A spin glass with unequal bonds on the square bilayer, repeating every 24 sites

The infinite square bilayer consists of the integer points (x, y, z) with z = 0 or 1, with metric R² = x² + y² + z². Spins σ = ±1 have H = −Σ J σσ′, with bonds on the pairs at R² = 1. The couplings have periods (4,0,0) and (0,3,0). A cell's sites are a (0,0,0), b (1,0,0), c (2,0,0), d (3,0,0), e (0,1,0), f (1,1,0), g (2,1,0), h (3,1,0), i (0,2,0), j (1,2,0), k (2,2,0), l (3,2,0), m (0,0,1), n (1,0,1), o (2,0,1), p (3,0,1), q (0,1,1), r (1,1,1), s (2,1,1), t (3,1,1), u (0,2,1), v (1,2,1), w (2,2,1), x (3,2,1). Two letters name a bond, which may cross into the next cell. Unless listed, J = 1.

Sample 1: J = −1 on ab, bj, dp, eq, fj, hl, lx, mn, mq, mu, os, rv, tx; J = −2 on ad, pt; J = 2 on ae, cg, co, eh, ht, nr, ow, qu; J = −3 on ij, il, kw, st, sw, uv, vw; J = 3 on am, bn, ef, ei, fg, gs, kl, px, wx.
Sample 2: J = −1 on ai, am, bj, cd, fg, nr, os, ow, px, ux, vw; J = −2 on dh, jk; J = 2 on ck, ef, gk, mq, qt, sw, tx; J = −3 on ab, co, ei; J = 3 on bf, cg, ht, iu, jv, rv.
Sample 3: J = −1 on bc, dl, fj, jv, mu, no, nr, nv, ow, px, sw, uv, vw; J = −2 on cg, fr, lx, mn; J = 2 on ai, ei, gs, ht, il, jk, kw, mq, qu, tx; J = −3 on ad, eh, gk, os, qr, rv; J = 3 on ab, cd, op, qt, st, ux.
Sample 4: J = −1 on bc, bj, dl, hl, jk, mq, st, uv; J = −2 on ai, fg; J = 2 on ad, cg, co, dp, mu, os, qt, qu, tx, vw, wx; J = −3 on cd, jv, nr; J = 3 on am, ef, fj, ht, ij, pt, px, rs, sw.

Bound each sample's ground-state energy per cell, E₀, over all configurations of the infinite lattice.

Per cell, E = −S + 2W, where S is the sum of the strengths |J|, and W is that sum over the broken (positive) terms. A loop with a negative product of J is frustrated: it must break a bond. If such loops are weighted so that those through each term add to at most its strength, their total weight is at most W. Those tried here repeat no letter, and loops must close in the infinite lattice.

Sample 1 has S = 102. Its shortest candidates have 4 terms (abfe, abji, adhe, aium, bckj, bjvn, cdpo, cgso, ckwo, efrq, ehtq, eiuq, fgkj, ghlk, ghts, hlxt, mnvu, mpxu, nosr, nowv, opts, qtxu, rswv, stxw), and the best weights give W ≥ 23/2. Breaking ab, dh, eq, gh, mu, nv, tx in every cell and ck, co, fj, jk, op, os, rs, rv in 1/2 of the cells would pay for these, but gives aeiuqm no break. Allowing up to 6 terms (162 candidates) gives 14.
The certificate puts weight 1 on abji, adhe, ckwo, eiuq, fgkj, ghts, hlxt, mpxu, nowv, opts, aefbnm, cdptsg, fgswvr, qrswvu. So E₀ ≥ −102 + 2·14 = −74.
Setting σ = +1 only on a, j, k, l, m, p, s, v, and reversing all spins with each step of (0,3,0), breaks ae, bj, eq, gk, gs, mu, op, ow, rs, tx, so W = 14 and E₀ = −74. The shortest loops proved 82% of W. A ground state can break terms with spare strength only at zero density, and here these are ad, am, bc, bn, cg, co, dl, ef, eh, ei, fg, ij, il, jv, kl, kw, mq, nr, px, qt, sw, uv, wx.

Sample 2 has S = 87. Its shortest candidates have 4 terms (abfe, abji, adhe, adli, adpm, aeqm, bcgf, bcon, bfrn, bjvn, cdlk, dhtp, dlxp, efji, ehli, eiuq, fgsr, ilxu, mnrq, opts, qtxu, rswv), and the best weights give W ≥ 11. Breaking ae, bc, bj, dl, fj, il, mp, nr, pt, qu, rs in every cell would pay for these, but gives adpxum no break. Allowing up to 6 terms (150 candidates) gives 12.
The certificate puts weight 1 on adpm, bjvn, bcgf, cdlk, efji, ehli, mnrq, opts, qtxu, rswv, aeqmui, efrvui. So E₀ ≥ −87 + 2·12 = −63.
Setting σ = −1 only on a, c, e, g, h, k, l, s, t, w, x, and reversing all spins with each step of (4,0,0), breaks bc, bj, dl, ef, eh, eq, mp, nr, pt, rs, ux, so W = 12 and E₀ = −63. The shortest loops proved 92% of W. Strength is spare on ab, bf, cg, ck, co, dh, gh, gk, gs, ht, iu, jk, jv, kw, lx, no, ow, px, qt, rv, sw, tx, wx.

Sample 3 has S = 98. Its shortest candidates have 4 terms (abnm, adpm, aium, bckj, cdhg, cdlk, ckwo, dlxp, efji, ehli, ehtq, fgsr, ghlk, hlxt, ilxu, klxw, mnrq, nosr, opts, qrvu, rswv, stxw), and the best weights give W ≥ 13. Breaking am, ck, dh, ef, eq, hl, iu, nr, pt, px, rs, uv, wx in every cell would pay for these, but gives abfjie no break. Allowing up to 6 terms (166 candidates) gives 15.
The certificate puts weight 1 on abnm, ckwo, cdhg, dlxp, ehli, ehtq, fgsr, ilxu, mnrq, opts, qrvu, stxw, abfjie, efrqth, mpostq. So E₀ ≥ −98 + 2·15 = −68.
Setting σ = +1 only on c, d, h, i, j, k, l, o, p, r, w, and reversing all spins with each step of (0,3,0), breaks ck, ei, gh, ht, iu, mn, mp, pt, px, rs, uv, wx, so W = 15 and E₀ = −68. The shortest loops proved 87% of W. Strength is spare on ab, ad, ai, bc, bj, cd, cg, gk, gs, jk, jv, kl, kw, mu, no, nv, op, os, qu, rv, tx, ux, vw.

Sample 4 has S = 97. Its shortest candidates have 4 terms (aeqm, aium, bckj, bcon, bfrn, cdhg, cdpo, dlxp, ehli, fgsr, fjvr, ghlk, ghts, hlxt, mnvu, mptq, nosr, opts, qrvu, stxw), and the best weights give W ≥ 11. Breaking bj, dh, dl, fr, hl, iu, mq, no, op, st, uv in every cell would pay for these, but gives aeqrnm no break. Allowing up to 6, 8 terms (162, 1006 candidates) gives 53/4, 14.
The certificate puts weight 1 on aium, bckj, cdpo, dlxp, fgsr, mptq, nosr, qrvu, stxw, nrsowv, aijfequm; 1/2 on cdhg, ehli, adcghe, hlkwxt, adcgklie, cdhtxwkg. So E₀ ≥ −97 + 2·14 = −69.
Setting σ = +1 only on c, g, k, l, o, r, s, v, w breaks ai, bj, fr, gh, il, lx, mq, no, nv, op, qr, wx, so W = 14 and E₀ = −69. The shortest loops proved 79% of W. Strength is spare on ab, ad, am, bf, bn, co, ef, fg, fj, ht, ij, jv, mn, nr, pt, px, qt, sw, ux, vw.

All this took 2 s.